Where Temple's bound loses for ¹A₁, ³A₁ and ³E in LiH₆⁷⁺ (centred octahedron, R = 3 bohr)

Two electrons move in the continuum around fixed nuclei: Li and H(2) are the poles of a regular octahedron and H(3), H(4), H(5) and H(6) go round its equator, all at a distance R from H(1) at its centre, where R = 3. In atomic units Ĥ = h₁ + h₂ + 1/r₁₂, with h = −∇²/2 − 1/r_H(1) − 3/r_Li − 1/r_H(2) − 1/r_H(3) − 1/r_H(4) − 1/r_H(5) − 1/r_H(6). Energies omit the nuclear repulsion, 5·1/3 + 3/3 + 8·1/4.243 + 4·3/4.243 + 2·1/6 + 3/6 ≈ 8.214. The point group is C4v, with H(1) at (0, 0, −0.67), Li at (0, 0, 2.33), H(2) at (0, 0, −3.67) and H(3) at (3.00, 0, −0.67) and the others placed by symmetry. In each of the sectors ¹A₁ (totally symmetric), ³A₁ and ³E (transforming like x), the levels are E₀ ≤ E₁ ≤ …, with each multiplet counted once. How is a trial function's residual spread over kinetic energy, and what does weighting it gain?

Bounds are rounded outwards (lower ones and ρ down, upper ones up), and gaps and percentages come from the printed numbers. Gaps, w and w·m are rounded up, and shares of ‖r‖² down.

Certified lower bounds on the levels of h include −5.952 (1a₁), −3.204 (2a₁), −2.668 (3a₁), −2.668 (1e), −2.435 (2e), −2.419 (4a₁) and −1.946 (3e). Their sums bound the levels of Ĥ, as the repulsion is positive. Bazley's projection, 1/r₁₂ ≥ (Q r₁₂ Q)⁻¹ with Q spanned by the pairs of 35 orbitals, restores part of it:

sector | some low configurations without repulsion | Bazley's E₀ ≥ | Bazley's E₁ ≥
¹A₁ | (1a₁)² −11.904, 1a₁ 2a₁ −9.156, 1a₁ 3a₁ −8.620 | −10.345 | −8.772
³A₁ | 1a₁ 2a₁ −9.156, 1a₁ 3a₁ −8.620, 1a₁ 4a₁ −8.371 | −8.781 | −8.196
³E | 1a₁ 1e −8.620, 1a₁ 2e −8.387, 1a₁ 3e −7.898 | −8.257 | −7.881

For a normalized ψ of K symmetrized correlated Gaussians, λ = ⟨Ĥ⟩ is an upper bound and r = (Ĥ − λ)ψ is the residual. If λ < ρ ≤ E₁, then (Ĥ − E₀)(Ĥ − ρ) ≥ 0, which gives Temple's E₀ ≥ λ − ‖r‖²/(ρ − λ). Even with half its kinetic energy, h is certified to stay above −15. So with T the electrons' kinetic energy and any s > 0, Ĥ + c ≥ (T + s)/2 for c = 30 + s/2. Dividing the product by Ĥ + c discounts the residual's short wavelengths, and gives the weighted bound E₀ ≥ λ − μ(ρ + c)/(ρ − λ) for a certified μ ≥ 2⟨r|(T + s)⁻¹|r⟩. Both norms are rounded up far enough to cover the rounding of λ.

Both norms come from m(t) = ⟨r|exp(−tT)|r⟩, in which kinetic energies above about 1/t are damped: ‖r‖² = m(0), and μ must be at least 2∫exp(−st)m(t)dt over t > 0. That integrand is convex, so trapezoids overestimate it, and any μ ≥ Σ w·m will do. The weight w is exp(−st) times the lengths of the intervals beside t, with 2/s for the unbounded one. Each sector's first table has m for several bases, and that sum for the largest, all rounded up. Its second compares some smaller bases' gaps with their error, estimated by the height δ of their λ above the best one.

¹A₁ has ρ = −8.772, s = 10 and c = 35:

t | m, K = 4 | m, K = 16 | m, K = 64 | w | w·m
0 | 23.0 | 5.66 | 0.664 | 1.00×10⁻⁶ | 6.64×10⁻⁷
1×10⁻⁶ | not computed | not computed | 0.0828 | 5.00×10⁻⁶ | 4.14×10⁻⁷
5×10⁻⁶ | not computed | not computed | 0.0198 | 1.90×10⁻⁵ | 3.77×10⁻⁷
2×10⁻⁵ | not computed | 2.00 | 0.00658 | 9.50×10⁻⁵ | 6.26×10⁻⁷
0.0001 | not computed | 0.564 | 0.00228 | 0.000480 | 1.10×10⁻⁶
0.0005 | 8.00 | 0.127 | 0.000723 | 0.00190 | 1.38×10⁻⁶
0.002 | 2.81 | 0.0319 | 0.000210 | 0.00932 | 1.96×10⁻⁶
0.01 | 0.678 | 0.00644 | 4.71×10⁻⁵ | 0.0435 | 2.05×10⁻⁶
0.05 | 0.116 | 0.00122 | 8.02×10⁻⁶ | 0.116 | 9.31×10⁻⁷
0.2 | 0.0226 | 0.000279 | 1.50×10⁻⁶ | 0.0474 | 7.11×10⁻⁸

The sum is at most 9.58×10⁻⁶. With μ = 9.58×10⁻⁶ and λ = −10.174651 the gap is 9.58×10⁻⁶·26.228/1.402651 ≤ 0.000180, against Temple's 0.664/1.402651 ≤ 0.474. So E₀ ∈ [−10.174831, −10.174651].

K | λ | δ | ‖r‖² | μ | Temple gap/δ | weighted gap/δ
1 | −9.400 | 0.775 | 40.3 | 1.17 | 83 | 63
2 | −9.981 | 0.194 | 35.8 | 0.361 | 153 | 40
4 | −10.128 | 0.0467 | 23.0 | 0.0975 | 363 | 40

³A₁ has ρ = −8.196, s = 10 and c = 35:

t | m, K = 8 | m, K = 32 | m, K = 128 | w | w·m
0 | 11.2 | 2.54 | 0.530 | 5.00×10⁻⁶ | 2.65×10⁻⁶
5×10⁻⁶ | not computed | not computed | 0.0365 | 2.00×10⁻⁵ | 7.30×10⁻⁷
2×10⁻⁵ | not computed | not computed | 0.0158 | 9.50×10⁻⁵ | 1.51×10⁻⁶
0.0001 | 5.84 | 0.275 | 0.00471 | 0.000480 | 2.27×10⁻⁶
0.0005 | 2.40 | 0.130 | 0.00124 | 0.00190 | 2.36×10⁻⁶
0.002 | 0.638 | 0.0504 | 0.000367 | 0.00932 | 3.43×10⁻⁶
0.01 | 0.166 | 0.0126 | 8.06×10⁻⁵ | 0.0435 | 3.51×10⁻⁶
0.05 | 0.0346 | 0.00197 | 1.60×10⁻⁵ | 0.116 | 1.86×10⁻⁶
0.2 | 0.00843 | 0.000382 | 3.04×10⁻⁶ | 0.0474 | 1.45×10⁻⁷

The sum is at most 1.85×10⁻⁵. With μ = 1.85×10⁻⁵ and λ = −8.771188 the gap is 1.85×10⁻⁵·26.804/0.575188 ≤ 0.000863, against Temple's 0.530/0.575188 ≤ 0.922. So E₀ ∈ [−8.772051, −8.771188].

K | λ | δ | ‖r‖² | μ | Temple gap/δ | weighted gap/δ
2 | −8.571 | 0.200 | 23.6 | 0.283 | 315 | 101
4 | −8.713 | 0.0582 | 16.8 | 0.0842 | 558 | 75
8 | −8.753 | 0.0182 | 11.2 | 0.0261 | 1105 | 69

³E has ρ = −7.881, s = 10 and c = 35:

t | m, K = 8 | m, K = 32 | m, K = 128 | w | w·m
0 | 7.32 | 2.59 | 0.533 | 5.00×10⁻⁶ | 2.67×10⁻⁶
5×10⁻⁶ | not computed | not computed | 0.0332 | 2.00×10⁻⁵ | 6.64×10⁻⁷
2×10⁻⁵ | not computed | 0.625 | 0.0153 | 9.50×10⁻⁵ | 1.46×10⁻⁶
0.0001 | 2.53 | 0.200 | 0.00498 | 0.000480 | 2.40×10⁻⁶
0.0005 | 0.772 | 0.0773 | 0.00139 | 0.00190 | 2.65×10⁻⁶
0.002 | 0.344 | 0.0264 | 0.000483 | 0.00932 | 4.51×10⁻⁶
0.01 | 0.115 | 0.00663 | 0.000129 | 0.0435 | 5.62×10⁻⁶
0.05 | 0.0253 | 0.00159 | 2.97×10⁻⁵ | 0.116 | 3.45×10⁻⁶
0.2 | 0.00805 | 0.000400 | 6.33×10⁻⁶ | 0.0474 | 3.01×10⁻⁷

The sum is at most 2.38×10⁻⁵. With μ = 2.38×10⁻⁵ and λ = −8.24742 the gap is 2.38×10⁻⁵·27.119/0.36642 ≤ 0.00177, against Temple's 0.533/0.36642 ≤ 1.46. So E₀ ∈ [−8.24919, −8.24742].

K | λ | δ | ‖r‖² | μ | Temple gap/δ | weighted gap/δ
2 | −8.061 | 0.186 | 23.4 | 0.271 | 699 | 220
4 | −8.192 | 0.0554 | 16.7 | 0.0796 | 969 | 125
8 | −8.230 | 0.0174 | 7.32 | 0.0150 | 1205 | 67

At most 2.72 m(t) of ‖r‖² can lie at kinetic energies T < 1/t, so the rest lies higher. That share is shown for the largest basis, using a lower bound on its ‖r‖². The table also gives the factors by which the error and the two norms fall as K grows, and the enclosure's width relative to the ionization energy (the ion's ground energy, from a separate trial function, less this level's upper bound: −5.945 + 10.174 = 4.229 for ¹A₁, −5.945 + 8.771 = 2.826 for ³A₁, −5.945 + 8.247 = 2.302 for ³E).

sector | share of ‖r‖² | K | δ falls by | μ by | ‖r‖² by | width | seconds for the largest basis
¹A₁ | 1 − 2.72·0.0198/0.663 ≥ 91% at T > 200000 | 1 → 4 | 17 | 12 | 1.8 | 0.0043% | 39
³A₁ | 1 − 2.72·0.0365/0.528 ≥ 81% at T > 200000 | 2 → 8 | 11 | 11 | 2.1 | 0.031% | 110
³E | 1 − 2.72·0.0332/0.532 ≥ 83% at T > 200000 | 2 → 8 | 11 | 18 | 3.2 | 0.077% | 61